Four bosons on a ring with a well

Four bosons (ħ = m = 1) move in the continuum on a ring of circumference 16, with −8 ≤ x ≤ 8, in the potential v(x) = −2χ[−0.25, 0.25], where χ is 1 on its interval and 0 elsewhere. They have the Gaussian repulsion w(r) = 4 exp(−4r²) along the chord r = (16/π)|sin(πΔx/16)|. E is the lowest level without flux. What does a flux Φ of half a quantum do?

Bounds, including those on one-particle levels, are rounded outwards (lower ones down, upper ones up). Gaps come from the printed numbers.

The lowest one-particle levels are:
Φ | orbital | free wavenumber | energy to first order in v | certified at least
0 | 1 | 0 | 0 − 0.063 | −0.379
0 | 2, 3 | ±(1/8)π | 0.077 − 0.063 ± 0.062 | 0.026, 0.076
0 | 4, 5 | ±(1/4)π | 0.308 − 0.063 ± 0.061 | 0.226, 0.306
0 | 6, 7 | ±(3/8)π | 0.694 − 0.063 ± 0.059 | 0.601, 0.690
½ | 1, 2 | ±(1/16)π | 0.019 − 0.063 ± 0.062 | −0.379, 0.019
Dropping w gives E ≥ −4 × 0.379 = −1.516.

A preliminary trial state gives E ≤ −0.01. Bazley's inequality w ≥ P[P(w + c)⁻¹P]⁻¹P − c holds for any projection P and shift c > 0. If P keeps the orbital products with energy under the cutoff −0.01 + 6c, all others stay at or above −0.01, and a finite matrix gives the bound. Projected singly, the pairs in the orbitals (1,1,1,1), even or odd under exchange, would trade means for harmonic means:
pair | number | ⟨w⟩ | 1/⟨1/(w + 0.05)⟩ − 0.05
(1,1) even | 6 | 1.350 | 0.097
First order is about −1.516 + 6 × 1.350 ≈ 6.584. The cutoff 0.29 keeps 47 states and gives −0.780. The best trial state's main configurations in the first eight orbitals have these uncertified weights.
orbitals | energy | in that matrix's lowest state | in the best trial state
(1,1,2,2) | −2 × 0.379 + 2 × 0.026 = −0.706 | 0.0282 | 0.2492
(1,2,2,2) | −0.379 + 3 × 0.026 = −0.301 | under 0.0001 | 0.2236
(1,2,2,4) | −0.379 + 2 × 0.026 + 0.226 = −0.101 | under 0.0001 | 0.1444
(1,2,3,3) | −0.379 + 0.026 + 2 × 0.076 = −0.201 | 0.0001 | 0.1327
(1,4,4,4) | −0.379 + 3 × 0.226 = 0.299 | left out | 0.0205
(1,1,2,4) | −2 × 0.379 + 0.026 + 0.226 = −0.506 | 0.0191 | 0.0179
(1,2,2,6) | −0.379 + 2 × 0.026 + 0.601 = 0.274 | under 0.0001 | 0.0176
all others | – | 0.9526 | 0.1941

Rayleigh–Ritz gives upper bounds, and gaps are relative to w's effect, 1.41.
c | cutoff | states | lower | upper | gap | time
0.05 | 0.29 | 47 | −0.78 | 0.17 | 67% | 70 ms
0.15 | 0.89 | 117 | −0.47 | −0.03 | 31% | 90 ms
0.3 | 1.79 | 287 | −0.31 | −0.08 | 16% | 0.15 s
0.7 | 4.19 | 1071 | −0.172 | −0.107 | 4.6% | 1.0 s
At the fixed cutoff 1.79, c = 0.015 gives −0.87, c = 0.15 gives −0.41, c = 0.3 gives −0.31 and c = 0.33 gives −0.30. Altogether −0.172 ≤ E ≤ −0.107.

The same method encloses the other state.
state | bound without w | main orbitals and weight | lower | upper | minus E
lowest level at Φ = ½ | −1.516 | (1,2,2,2), 36% | −0.115 | −0.065 | [−0.008, 0.107]
These enclosures do not resolve the ground state's shift, though the diamagnetic inequality says that it cannot be negative.

Other repulsions give:
w | ground state at Φ = 0 | at Φ = ½ | shift
0.4 exp(−4r²) | [−0.920, −0.848] | [−0.918, −0.845] | [−0.070, 0.075]
exp(−4r²) | [−0.56, −0.44] | [−0.52, −0.39] | [−0.08, 0.17]
2 exp(−4r²) | [−0.36, −0.22] | [−0.31, −0.16] | [−0.09, 0.20]
6 exp(−4r²) | [−0.153, −0.056] | [−0.102, −0.025] | [−0.046, 0.128]